Ground state of 6 logarithmic charges on the interval (−1, 1) beside 3 fixed charges

6 classical unit charges move on the interval (−1, 1), with the pair energy −ln|x − x′|. Each also has the energy U(x) = −(3/2) ln|x + 1| − 2 ln|x| − 5 ln|x − 1|, from a charge 3/2 fixed at −1, a charge 2 fixed at 0 and a charge 5 fixed at 1. Find the lowest energy E₀, and how many charges lie on each side of 0.

Bounds, including the cost of any other n, are rounded outwards (lower ones down, upper ones up). Gaps come from the printed bounds.

With the order fixed, and the number n of charges left of 0, every term is convex, so the energy lies above its tangent plane and a stationary point is that sector's minimum. Following Stieltjes, let y = Π(x − x_i). The force on x_i from the other mobile charges is y″/(2y′), and must equal U′ = −(3/2)/(x + 1) − 2/x − 5/(x − 1). So (x³ − x)y″ + (17x² + 7x − 4)y′ vanishes at all 6 zeros of y, and is a multiple of y. The leading power fixes the factor as 132x + λ, with λ still free.

Moving 132xy to the left leaves a tridiagonal eigenvalue problem for λ:
1 ↦ −132x
x ↦ −115x² + 7x − 4
x² ↦ −96x³ + 14x² − 10x
x³ ↦ −75x⁴ + 21x³ − 18x²
x⁴ ↦ −52x⁵ + 28x⁴ − 28x³
x⁵ ↦ −27x⁶ + 35x⁵ − 40x⁴
x⁶ ↦ 42x⁶ − 54x⁵
The leading minors of λ minus this matrix, by the three-term recursion, are
λ
λ² − 7λ − 528
λ³ − 21λ² − 1580λ + 7392
λ⁴ − 42λ³ − 2867λ² + 52668λ + 757152
λ⁵ − 70λ⁴ − 3791λ³ + 177044λ² + 2600448λ − 36723456
λ⁶ − 105λ⁵ − 3421λ⁴ + 397089λ³ + 2367268λ² − 237288576λ − 289555200
λ⁷ − 147λ⁶ − 469λ⁵ + 642831λ⁴ − 8783192λ³ − 594843984λ² + 5885111808λ + 65704117248

The last has 7 real roots. Each gives a y with a different n, as isolating its zeros in interval arithmetic shows, so every sector is covered. Σx and E use the unrounded zeros.
λ | Σx | zeros | n | E, at least
−54.6 | −3.578 | −0.939, −0.84, −0.705, −0.543, −0.364, −0.185 | 6 | 23.0566
−30.22 | −2.675 | −0.931, −0.819, −0.665, −0.479, −0.269, 0.489 | 5 | 19.3148
−6.992 | −1.815 | −0.922, −0.793, −0.613, −0.387, 0.326, 0.574 | 4 | 18.691662
17.054 | −0.924 | −0.908, −0.754, −0.53, 0.217, 0.42, 0.63 | 3 | 21.0417
43.468 | 0.054 | −0.885, −0.683, 0.149, 0.311, 0.489, 0.674 | 2 | 26.5325
72.873 | 1.143 | −0.838, 0.107, 0.235, 0.384, 0.545, 0.71 | 1 | 35.5238
105.417 | 2.349 | 0.081, 0.182, 0.306, 0.446, 0.593, 0.741 | 0 | 48.5286
Each sector attains its E, so 18.691662 ≤ E₀ ≤ 18.691663, with n = 4. Any other n costs at least 0.62 more. For n = 4, y ≈ x⁶ + 1.815x⁵ + 0.4268x⁴ − 0.7686x³ − 0.3486x² + 0.05667x + 0.03242.

Cluster bounds, for comparison. Averaging over all subsets of m charges, E is 30/(m(m − 1)) times the mean energy of a subset in the weaker field tU, with t = (m − 1)/5. The same equation gives a subset's minimum. The last column is the gap per pair, relative to the unit coupling.
m | t | best positions | minimum | factor | lower bound | gap
2 | 1/5 | −0.833, 0.459 | 0.56036 | 15 | 8.405 | 69%
3 | 2/5 | −0.888, −0.512, 0.477 | 2.60929 | 5 | 13.046 | 38%
4 | 3/5 | −0.911, −0.693, −0.379, 0.484 | 6.36322 | 5/2 | 15.908 | 19%
5 | 4/5 | −0.923, −0.774, −0.564, −0.31, 0.487 | 11.91675 | 3/2 | 17.875 | 5.4%